The best order of 6 unequal line charges in a quartic well

6 classical particles move on the x axis: 4 of kind A (charge q = 1, trap energy 0.25x⁴) and 2 of kind B (charge q = 4, trap energy x⁴). A pair at distance r adds −qq′ ln r. Find the order in the ground state, and enclose its energy E₀.

Bounds, including the cost of other orders, are rounded outwards (lower ones down, upper ones up), and the closest rival's energy down and its slack up. Percentages come from the printed bounds.

In a fixed order each pair energy is convex in x′ − x, so it lies above its tangent at trial positions, a constant force qq′/r. The particles then decouple. With G the net force on one from the others, minimizing qx⁴/4 − Gx gives E ≥ E_trial − Σ [qx⁴/4 − Gx + ¾(G⁴/q)^(1/3)] for that whole order. Take BAAAAB at −1.61, −0.77, −0.27, 0.27, 0.77, 1.61. For each later particle, a row gives the distance, the pair energy and the force on that particle.
B₁ | 0.84, 0.69741, 4.7619 | 1.34, −1.17068, 2.9851 | 1.88, −2.52509, 2.1277 | 2.38, −3.4684, 1.6807 | 3.22, −18.7101, 4.9689
A₂ | 0.5, 0.69315, 2 | 1.04, −0.03922, 0.9615 | 1.54, −0.43178, 0.6494 | 2.38, −3.4684, 1.6807
A₃ | 0.54, 0.61619, 1.8519 | 1.04, −0.03922, 0.9615 | 1.88, −2.52509, 2.1277
A₄ | 0.5, 0.69315, 2 | 1.34, −1.17068, 2.9851
A₅ | 0.84, 0.69741, 4.7619
particle | G | qx³ | slack
B₁ | −16.5243 | −16.6931 | 0.00046
A₂ | −0.5297 | −0.4565 | 0.0015
A₃ | 0.044 | −0.0197 | 0.025
A₄ | −0.044 | 0.0197 | 0.025
A₅ | 0.5297 | 0.4565 | 0.0015
B₆ | 16.5243 | 16.6931 | 0.00046
The rows' pair energies sum to −25.17686 − 3.24625 − 1.94812 − 0.47753 + 0.69741, and the trap adds 13.61639. The minimum for BAAAAB is therefore in [−16.589, −16.534].

trial for BAAAAB | lower | upper | gap/(Σ_pairs qq′)
equal spacing 0.6 from −1.5, matched to the equilibrium | −24.7 | −15.6 | 17%
equilibrium rounded to 0.1 | −17.26 | −16.51 | 1.4%
equilibrium rounded to 0.01 | −16.589 | −16.534 | 0.10%
equilibrium rounded to 0.001 | −16.536075 | −16.536033 | 7.8×10⁻⁵%
Here Σ_pairs qq′ = 54.

The closest rival, ABAAAB, taken at −2.01, −1.29, −0.33, 0.23, 0.75, 1.6, has the unbalanced forces 0.053, −0.153, 0.014, 0.009, 0.044, −0.042, so it can't go below its energy less its slack, −16.102 − 0.002 = −16.104. Certifying all 9 orders (up to reflection) at their equilibria, in interval arithmetic, took 0.01 s.
rank | order | spacings | E, at least
1 | BAAAAB | 0.83, 0.51, 0.53, 0.51, 0.83 | −16.536041
2 | ABAAAB | 0.72, 0.96, 0.56, 0.52, 0.85 | −16.102
3 | ABAABA | 0.72, 0.99, 0.59, 0.99, 0.72 | −15.644
4 | AABAAB | 0.35, 0.74, 1.11, 0.56, 0.87 | −15.34
5 | AABABA | 0.36, 0.75, 1.16, 1.04, 0.73 | −14.84
6 | AAABAB | 0.34, 0.36, 0.84, 1.17, 0.91 | −14.45
7 | AAAABB | 0.34, 0.35, 0.41, 1.03, 1.48 | −13.97
8 | AABBAA | 0.36, 0.76, 1.81, 0.76, 0.36 | −13.94
9 | AAABBA | 0.34, 0.36, 0.86, 1.72, 0.73 | −13.87
The first equilibrium's energy is at most −16.536040. So −16.536041 ≤ E₀ ≤ −16.536040, and the ground state is BAAAAB. Any inequivalent order costs at least 0.43 more, about 0.80% of Σ_pairs qq′.